Bound states of a network with four attractive vertices and four leads

The wires are CD, CF, EJ, FI, GH of length 1; AB, AC, BE, DG, FH, GI, IJ of length 2. Half-infinite leads start at A, B, G and I. A continuous ψ has the energy ∫ψ′² + Σαψ(vertex)², with α = −1 at A; α = −1/2 at H, I and J; α = 1 at B and E; α = 2 at D and F; α = 3 at C and G. Count the levels λ = −κ² below the continuum, and bound them.

Bounds on λ and κ are rounded outwards (lower ones down, upper ones up), and for the supersolution κ coth κℓ is rounded down and κ/sinh κℓ up. Percentages and factors come from the printed bounds, and are rounded up.

For given vertex values, named after the vertices, the least energy is approached with ψ linear on the wires and nearly constant on the leads:

2B² + 11C²/2 + 7D²/2 + 5E²/2 + 9F²/2 + 5G² + H² + 3I²/2 + J² − AB − AC − BE − 2CD − 2CF − DG − 2EJ − FH − 2FI − 2GH − GI − IJ
= 2(B − A/4 − E/4)² − (1/8)(A + 4C + E)² + (7/2)(D − 2C/7 − G/7)² + (5/2)(E + C/5 − 2J/5)² + (H − F/2 − G)² + (3/5)(J + C/3 − 5I/6)² + (148/21)(C − 21F/148 − 3G/148 + 7I/296)² + (152/37)(F − 77G/608 − 289I/1216)² + (9387/2432)(G − 431I/2682)² + (8021/10728)I².

With one negative square, there is exactly one negative level.

Cutting every wire at its midpoint lowers all levels, and forcing ψ = 0 at a vertex's neighbours raises the lowest. Either way, each attractive vertex is left at the centre of a star, whose κ solves one equation.

vertex | cut star | pinned star
A | κ[1 + 2 tanh(κ)] = 1, κ ≤ 0.514 | unbound: Σ1/ℓ = 1 ≥ 1
H, J | κ[tanh(κ/2) + tanh(κ)] = 1/2, κ ≤ 0.602 | unbound: Σ1/ℓ = 3/2 ≥ 1/2
I | κ[1 + tanh(κ/2) + 2 tanh(κ)] = 1/2, κ ≤ 0.292 | unbound: Σ1/ℓ = 2 ≥ 1/2

So λ₁ ≥ −0.363. No pinned star binds, though the network does.

For given vertex values, the least energy plus κ²∫ψ² is a quadratic form. Its matrix Q has the diagonal α + κ×(leads) + Σκ coth κℓ and the off-diagonals −κ/sinh κℓ. At κ = 0.15, (κ coth κℓ, κ/sinh κℓ) is (1.007, 0.997) for ℓ = 1; (0.514, 0.493) for ℓ = 2. Rounded down and applied to (114, 29, 12, 4, 13, 6, 3, 6, 10, 18), Q gives

A: 0.178×114 − 0.493×(29 + 12) = 0.079
B: 2.178×29 − 0.493×(114 + 13) = 0.551
C: 5.528×12 − 0.493×114 − 0.997×(4 + 6) = 0.164
D: 3.521×4 − 0.997×12 − 0.493×3 = 0.641
E: 2.521×13 − 0.493×29 − 0.997×18 = 0.53
F: 4.528×6 − 0.997×(12 + 10) − 0.493×6 = 2.276
G: 5.185×3 − 0.493×(4 + 10) − 0.997×6 = 2.671
H: 1.021×6 − 0.493×6 − 0.997×3 = 0.177
I: 1.685×10 − 0.997×6 − 0.493×(3 + 18) = 0.515
J: 1.021×18 − 0.997×13 − 0.493×10 = 0.487

Such a positive vector with no negative row (a supersolution) makes Q positive semidefinite, so λ₁ ≥ −0.0225. In general Q has one negative pivot for each level below −κ². Take the pivots from A to J.

At κ = 0.146 they are 0.174, 0.780, 1.64, 2.92, 1.64, 3.54, 5.09, 0.750, 1.27, 0.046, and at 0.145 the negative one is J's −0.044, so −0.02132 ≤ λ₁ ≤ −0.02102.

Against that upper bound, κ² of the deepest cut star overstates the binding energy by at most a factor of 18, and the supersolution, with κ set just above the numerical ground state's, overstates it by at most 7.1%.

With R the inverse of the zero-energy form's matrix, changing one α by −1/Rᵥᵥ makes that form singular, and a level passes through zero.

vertex | α | Rᵥᵥ | the count becomes
A | −1 | −5.148 | 0 for α ≥ about −0.806
B | 1 | 0.1475 | 2 for α < about −5.78
C | 3 | 0.1475 | 2 for α < about −3.78
D | 2 | 0.3048 | 2 for α < about −1.28
E | 1 | 0.8268 | 2 for α < about −0.209
F | 2 | 0.3366 | 2 for α < about −0.971
G | 3 | 0.2936 | 2 for α < about −0.406
H | −1/2 | 1.466 | 2 for α < about −1.18
I | −1/2 | 1.337 | 2 for α < about −1.25
J | −1/2 | 2.600 | 2 for α < about −0.885